The equation of state of the t–J model on the plaquette ladder

Spin-½ electrons move on an infinite one-dimensional lattice with sites A, B, C and D in each cell, and the operators c are projected so that no site is doubly occupied. Each cell's bonds, with the far end's cell offset in brackets, are of three types:
  α (in plaquettes): A–B, C–D, with t = 1, J = 0.3
  β (in plaquettes): A–C, B–D, with t = 1, J = 0.3
  γ (between plaquettes): B–A(1), D–C(1), with t = 0.5, J = 0.07
Each site has three bonds.

  H = Σ_bonds [−t T_ij + J(S_i·S_j − (1/4) n_i n_j)],

with T_ij = Σ_σ (c†_iσ c_jσ + h.c.), n_i = n_i↑ + n_i↓ and S_i the spin at i. Let e(n) be the ground-state energy per site at n electrons per site. What do bounds on it prove about the chemical potential, the charge gap at n = 1/2 and phase separation?

Bounds are rounded outwards (lower ones down, upper ones up), the lines' intercepts down and trial values Φ up; a tiny safety margin can shift even round values. Percentages come from the printed numbers.

Lower bounds come from Anderson's argument. In a symmetry-averaged state equivalent terms have equal means, so one cell of H − μ Σ n_i has the same mean as any cluster operator h with the same total coefficient for each type of term. That mean is at least the lowest level of h over all particle numbers. All sites are equivalent. The coefficients are optimized on the sites A0 B0 C0 D0 A1, and then on A0 B0 C0 D0 A1 B1 C1 D1 A2 C2, there with T_ij and S_i·S_j allowed on further pairs, in 8 s a point. Sites are named by position, so B1 is site B of cell 1. Upper bounds are from matrix-product states of bond dimension up to 56. The gap between the two is given relative to the energy that the upper bound gains over uncorrelated sites, filled at random.

At n = 1/2, with sites numbered from 1 as listed, the coefficients on five sites, at μ = 0.01, round to
  h = −1.47 T_12 − 0.53 T_34 − 0.55 T_13 − 1.45 T_24 − T_25 + 0.33 S_1·S_2 + 0.27 S_3·S_4 + 0.28 S_1·S_3 + 0.32 S_2·S_4 + 0.14 S_2·S_5 − 0.06 n_1 n_2 − 0.09 n_3 n_4 − 0.11 n_1 n_3 − 0.04 n_2 n_4 − 0.035 n_2 n_5 − 0.01 n_1 + 0.04 n_2 − 0.03 n_3 − 0.05 n_4 + 0.01 n_5.
With 0, 1, 2, … electrons the lowest levels are about 0.00, −2.39, −3.316, −3.314, −2.83, −0.99. The proved minimum gives e ≥ [−3.3157 + 0.01 × 2]/4 ≥ −0.8240. A separate certificate, not shown, has less rounded coefficients, and its own minimum over all particle numbers gives −0.8238.

The table's other lower bounds, including all those on 10 sites, come from separate certificates that are not shown. Unless stated otherwise, what follows uses the better lower bound in each row. Each certificate holds at every density, as a line of slope μ below e(n).
n | lower bound, 5 sites | lower bound, 10 sites | upper bound | uncorrelated sites | gap | the better bound's line
1/8 | −0.3126 | −0.3055 | −0.2986 | −0.0013 | 2.3% | −0.0307 − 2.199n
1/4 | −0.5810 | −0.5489 | −0.5378 | −0.0052 | 2.1% | −0.1629 − 1.544n
3/8 | −0.7676 | −0.6971 | −0.6820 | −0.0118 | 2.3% | −0.3724 − 0.866n
1/2 | −0.8238 | −0.7715 | −0.7676 | −0.0209 | 0.52% | −0.669 − 0.205n
7/12 | −0.8062 | −0.7276 | −0.7149 | −0.0285 | 1.9% | −1.0934 + 0.627n
5/8 | −0.7755 | −0.6989 | −0.6834 | −0.0327 | 2.4% | −1.1746 + 0.761n
3/4 | −0.6235 | −0.5784 | −0.5650 | −0.0471 | 2.6% | −1.4424 + 1.152n
5/6 | −0.5033 | −0.4724 | −0.4637 | −0.0582 | 2.1% | −1.6308 + 1.39n
7/8 | −0.4366 | −0.4138 | −0.4082 | −0.0641 | 1.6% | −1.659 + 1.423n
Exactly, e(0) = 0.

Since e is convex, its slopes on either side of n lie between those of any chords to a lower and a higher density. The best chords give:
  n = 1/8: μ ≥ (−0.3055 − 0)/0.125 ≥ −2.45 and μ ≤ (−0.5378 + 0.3055)/0.125 ≤ −1.85
  n = 1/4: μ ≥ (−0.5489 + 0.2986)/0.125 ≥ −2.01 and μ ≤ (−0.6820 + 0.5489)/0.125 ≤ −1.06
  n = 3/8: μ ≥ (−0.6971 + 0.5378)/0.125 ≥ −1.28 and μ ≤ (−0.7676 + 0.6971)/0.125 ≤ −0.56
  n = 1/2: μ ≥ (−0.7715 + 0.6820)/0.125 ≥ −0.72 and μ ≤ (−0.7149 + 0.7715)/(1/12) ≤ 0.68
  n = 7/12: μ ≥ (−0.7276 + 0.7676)/(1/12) ≥ 0.48 and μ ≤ (−0.5650 + 0.7276)/(1/6) ≤ 0.98
  n = 5/8: μ ≥ (−0.6989 + 0.7676)/0.125 ≥ 0.54 and μ ≤ (−0.5650 + 0.6989)/0.125 ≤ 1.08
  n = 3/4: μ ≥ (−0.5784 + 0.6834)/0.125 ≥ 0.84 and μ ≤ (−0.4082 + 0.5784)/0.125 ≤ 1.37
  n = 5/6: μ ≥ (−0.4724 + 0.5650)/(1/12) ≥ 1.11 and μ ≤ (−0.4082 + 0.4724)/(1/24) ≤ 1.55
  n = 7/8: μ ≥ (−0.4138 + 0.5650)/0.125 ≥ 1.20
The charge gap at n = 1/2, the jump of the slope, is at most 0.68 + 0.72 = 1.4. Chords cannot show that it is positive.

If two densities coexist, e is linear between them. That rules out these pairs, and any that enclose them:
  0 and 1/4: mixed with weights 1/2 and 1/2, they have energy at least −0.2745, but e(1/8) ≤ −0.2986;
  1/8 and 3/8: mixed with weights 1/2 and 1/2, they have energy at least −0.5013, but e(1/4) ≤ −0.5378;
  1/4 and 1/2: mixed with weights 1/2 and 1/2, they have energy at least −0.6602, but e(3/8) ≤ −0.6820;
  3/8 and 7/12: mixed with weights 2/5 and 3/5, they have energy at least −0.7154, but e(1/2) ≤ −0.7676;
  1/2 and 3/4: mixed with weights 1/2 and 1/2, they have energy at least −0.6750, but e(5/8) ≤ −0.6834;
  5/8 and 5/6: mixed with weights 2/5 and 3/5, they have energy at least −0.5630, but e(3/4) ≤ −0.5650.

At a given μ the density minimizes e − μn. A line a + sn and a trial value Φ of e − μn then require a + (s − μ)n ≤ Φ.
  At μ = −1.5 the state with n = 1/4 reaches −0.1628, so n ≥ (−0.1628 + 0.0307)/(−2.199 + 1.5) ≥ 0.18 and n ≤ (−0.1628 + 0.3724)/(−0.866 + 1.5) ≤ 0.34.
  At μ = −0.8 the state with n = 3/8 reaches −0.3820, so n ≥ (−0.3820 + 0.1629)/(−1.544 + 0.8) ≥ 0.29 and n ≤ (−0.3820 + 0.6690)/(−0.205 + 0.8) ≤ 0.49.
  At μ = 0 the state with n = 1/2 reaches −0.7676, so n ≥ (−0.7676 + 0.6690)/(−0.205) ≥ 0.48 and n ≤ (−0.7676 + 1.0934)/0.627 ≤ 0.52.
  At μ = 0.7 the state with n = 7/12 reaches −1.1232, so n ≥ (−1.1232 + 0.6690)/(−0.205 − 0.7) ≥ 0.50 and n ≤ (−1.1232 + 1.4424)/(1.152 − 0.7) ≤ 0.71.